Lower bounds from smaller clusters, for charges (−3, −3, +4, +3) of masses (10, 10, 1, 1)

Four point charges move in continuous three-dimensional space, with H = Σ pᵢ²/2mᵢ + Σᵢ<ⱼ qᵢqⱼ/rᵢⱼ and ħ = 1. Particles 1 to 4 have charges −3, −3, +4, +3 and masses 10, 10, 1, 1. E is the bottom of the spectrum, at zero total momentum, with identical particles symmetric in space. Labels such as 13 name groups of particles. Bound E by splitting H.

Bounds are rounded outwards (lower ones down, upper ones up). Gaps, and percentages of them, come from the printed numbers.

If H is split into pieces, E is at least the sum of their ground energies. An attraction −g/r with kinetic energy νk²/2, where the momentum k is conjugate to the separation, has the ground energy −g²/(2ν). An isolated pair has ν = 1/mᵢ + 1/mⱼ:
attracting pairs | g | ν | energy alone
13, 23 | 12 | 1.1 | −65.45
14, 24 | 9 | 1.1 | −36.82

Drop the repulsions (12, 34) and divide each particle's kinetic energy equally among its attractions. Rounded down, the pairs get ν₁₃ = ν₁₄ = ν₂₃ = ν₂₄ = 0.55, so E ≥ −½[2 × 144/0.55 + 2 × 81/0.55] ≥ −409.10. Better, particle 1 gives all to 13; 2 gives all to 23; 3 gives 0.5 to 13 and 0.5 to 23; 4 gives 0.5 to 14 and 0.5 to 24. Then ν₁₃ = ν₂₃ = 0.6; ν₁₄ = ν₂₄ = 0.5, and E ≥ −½[2 × 144/0.6 + 2 × 81/0.5] = −402.00.

At zero total momentum p₁ can be eliminated, and any combination Σcₙpₙ with cⱼ − cᵢ = 1 (and c₁ = 0) is conjugate to the separation of i and j. A semidefinite program picks
k₁₃ = 0.31p₂ + p₃ + 0.18p₄, ν₁₃ = 0.729
k₁₄ = 0.21p₂ + 0.12p₃ + p₄, ν₁₄ = 0.654
k₂₃ = −0.31p₂ + 0.69p₃ − 0.13p₄, ν₂₃ = 0.729
k₂₄ = −0.21p₂ − 0.09p₃ + 0.79p₄, ν₂₄ = 0.654
To three decimals, Σνk² is 0.198p₂² + 1.091p₃² + 1.098p₄² + 0.198p₂·p₃ + 0.198p₂·p₄ + 0.196p₃·p₄, and twice the kinetic energy is 0.2p₂² + 1.1p₃² + 1.1p₄² + 0.2p₂·p₃ + 0.2p₂·p₄ + 0.2p₃·p₄. Unrounded, the latter minus the former is positive semidefinite. So E ≥ −½[2 × 144/0.729 + 2 × 81/0.654] ≥ −321.39.

A triple can also keep part of a repulsion. Each takes a positive part of the kinetic form, which fixes its three ν (rounded here, with their shares of the isolated values; the rest of each is spent in triples that lack that pair). Its energy is at least inf (hφ)/φ for its Hamiltonian h and any φ > 0 (Barta). Here log φ is a polynomial of 255 terms in compactified distances, and Bernstein expansions verify the infimum. With optimized shares:
134 (and likewise 234): potential −5.16/r₁₃ − 5.94/r₁₄ + 6/r₃₄, with ν₁₃ = 0.3596 (33%), ν₁₄ = 0.4705 (43%), ν₃₄ = 0.3425 (17%). Its pair 14 alone would have −37.50, and the triple is above −37.925.
123: potential −6.84/r₁₃ − 6.84/r₂₃ + 6.75/r₁₂, with ν₁₃ = 0.6249 (57%), ν₂₃ = 0.6249 (57%), ν₁₂ = 0.0080 (4.0%). Its pair 13 alone would have −37.43, and the triple is above −44.440.
124: potential −3.06/r₁₄ − 3.06/r₂₄ + 2.25/r₁₂, with ν₁₄ = 0.4078 (37%), ν₂₄ = 0.4078 (37%), ν₁₂ = 0.0012 (0.60%). Its pair 14 alone would have −11.48, and the triple is above −17.170.
So E ≥ −2 × 37.925 − 44.440 − 17.170 ≥ −137.46.

From above, 200 correlated Gaussians give E ≤ −112.99, in ball arithmetic. Relative to that energy:
pieces | E ≥ | gap | seconds
pairs, equal shares | −409.10 | 262% | –
pairs, tuned shares | −402.00 | 256% | –
pairs, mixed momenta | −321.39 | 184% | 0.02
triples | −137.46 | 22% | 65
Thus −137.46 ≤ E ≤ −112.99, from the row for triples. Triples close 88% of the gap that pairs leave.

The rest is uncertified. The triples' own trial energies add up to −136.31, so up to about 4.7% of their gap comes from bounding them, and the rest from the splitting. With the repulsions dropped, the best triples would give about −306. In the Gaussian state the repulsion is 55.5 (12) and 55.9 (34), or 53% of the pairs' gap of 208.40. Each triple's mean in that state exceeds its bound. The last column is the loss, relative to |E|, of the best splitting without that triple and its copies.
triple | mean | excess, over all copies | loss without it
134 (×2) | −29.271 | 17.308 | 48%
123 | −40.712 | 3.728 | 53%
124 | −13.744 | 3.426 | 6.7%

The relaxations' optimal ⟨1/r⟩, beside the Gaussian state's:
pairs | coupling | pairs' optimum | triples' optimum | Gaussians
12 | +9 | dropped | 5.2 | 6.17
13, 23 | −12 | 16.5 | 9.0 | 9.15
14, 24 | −9 | 13.8 | 7.5 | 6.55
34 | +12 | dropped | 2.6 | 4.66